⁸Li in the p3/2–p1/2 shell model with a Gaussian force

⁸Li is modelled as one proton and three neutrons outside an inert ⁴He core, in the finite basis of the orbits 0p3/2 and 0p1/2 at ε = 0 and 3 MeV. They interact only through the force v exp(−r₁₂²/b²), for oscillator orbitals of length b, with v = −36, −24, 12 and 60 MeV in triplet-even, singlet-even, triplet-odd and singlet-odd states. Bound the ground-state energy E, the lowest of 28 levels.

Bounds are rounded outwards (lower ones down, upper ones up). Gaps come from the printed numbers.

Diagonal elements of the interaction V, in MeV:
p3/2–p3/2, J = 0…3: −2.48, −0.43, −0.34, −3.85
p3/2–p1/2, J = 1, 2: −3.51, −3.85 (T = 0) and 0.77, −1.45 (T = 1)
p1/2–p1/2, J = 0, 1: −0.86, −2.22
Between J = 0 pairs in p3/2, p1/2, V ≈ [−2.48, −2.30; −2.30, −0.86].

Average over all determinants of protons (p3/2)¹, neutrons (p3/2)³. Pair counts times means of the unrounded V, isospin 0 then 1, are 1.875·(−2.823) + 4.125·(−0.699) for p3/2–p3/2. With Σε = 0, this centroid gives E ≤ −8.17.

H is the sum over 6 pairs of V + (ε₁ + ε₂)/3, whose lowest eigenvalues, with their (J, T), are at least −5.522 (1, 0), −3.850 (3, 0), −3.595 (0, 1) and −2.850 (2, 0). So E ≥ 6·(−5.522) ≥ −33.14. By Yang's bound one pair state holds at most 4·10/(2·12) = 5/3 pairs, so filling the multiplets gives E ≥ 5·(−5.522) + 1·(−3.850) ≥ −31.46.

Minimizing ⟨H⟩ over two-body density matrices that obey necessary conditions gives a lower bound. Coupled to good angular momentum, the matrix has 15 entries, with ⟨T²⟩ ≥ 2. D, Q and G require ⟨O†O⟩ ≥ 0 for O = aa, a†a† and a†a, and T1 and T2 require ⟨O†O + OO†⟩ ≥ 0 for a†a†a† and a†a†a, in blocks labelled by the rank and isospin of O. Where a row's optimum clearly violates a block not yet imposed, one is named. The last row gives up isospin averaging, to fix exactly Z = 1 valence proton.
conditions | blocks, largest size | E ≥ | gap | violated eigenvalue | time
D | 6, 3 | −25.43 | 325% | G(1, 0): −0.69 | 10 ms
DQ | 12, 3 | −25.43 | 325% | G(1, 0): −0.69 | 20 ms
DG | 14, 4 | −17.12 | 120% | T2(3/2, 1/2): −0.047 | 30 ms
DQG | 20, 4 | −17.12 | 120% | T2(3/2, 1/2): −0.047 | 30 ms
+T1 | 27, 5 | −17.11 | 120% | T2(3/2, 1/2): −0.027 | 30 ms
+T2 | 36, 17 | −16.92 | 116% | – | 80 ms
+sharp Z | 40, 33 | −12.62 | 9.6% | – | 0.2 s
From above, Hartree–Fock (50 ms) gives −11.11 and diagonalization (28 states, 7 ms) gives −12.23. So −12.62 ≤ E ≤ −12.23 MeV, with the lower bound from the +sharp Z row, whose own certificate isn't printed. Gaps to that upper bound are shares of 4.06 MeV, the trial state's gain below the centroid.

In the trial state, the DQG certificate's squares make up its gap of 4.89 MeV (G 84%, D 16%). Of its 8 G blocks, this matters most. Listed, from unrounded values, are the lowest eigenvalue at the DQ optimum, the MeV lost if the block is dropped, its squares' value in the trial state, and the main transitions in its leading square.
block | eigenvalue | loss | value | transitions
(1, 0) | −0.69 | 5.8 | 4.10 | 50% p1/2→p3/2, 38% p3/2→p3/2, 10% p3/2→p1/2

The orbits' occupations (uncertified), and the number of pairs in the fullest J = 0 isotriplet, with I the total spin:
optimum | p3/2 | p1/2 | pairs | ⟨I²⟩
DQ | 3.09 | 0.91 | 4.00 | −20.5
DQG | 3.47 | 0.53 | 1.61 | 0.1
+T1 | 3.39 | 0.61 | 1.32 | 0.1
+T2 | 3.30 | 0.70 | 1.34 | 0.0
Hartree–Fock | 3.55 | 0.45 | 0.57 | 9.7
diagonalization | 3.52 | 0.48 | 0.83 | 6.0

Neighbouring nuclei, with the same H, have these two lower bounds and upper bound:
nucleus | DQG | +T2, proton number fixed exactly | E ≤
⁶Li | −4.44 | −4.44 | −4.43
⁷Li | −11.36 | −10.95 | −10.79
⁸Li | −17.12 | −12.62 | −12.23
⁹Li | −20.93 | −15.47 | −15.22
¹⁰Li | −22.60 | −14.97 | −14.96
Removing a neutron from ⁸Li changes E by 1.28 to 1.83 MeV. E(⁷Li) + E(⁹Li) − 2E(⁸Li) is between −1.96 and −0.77, so ⁸Li lies above its neighbours' mean.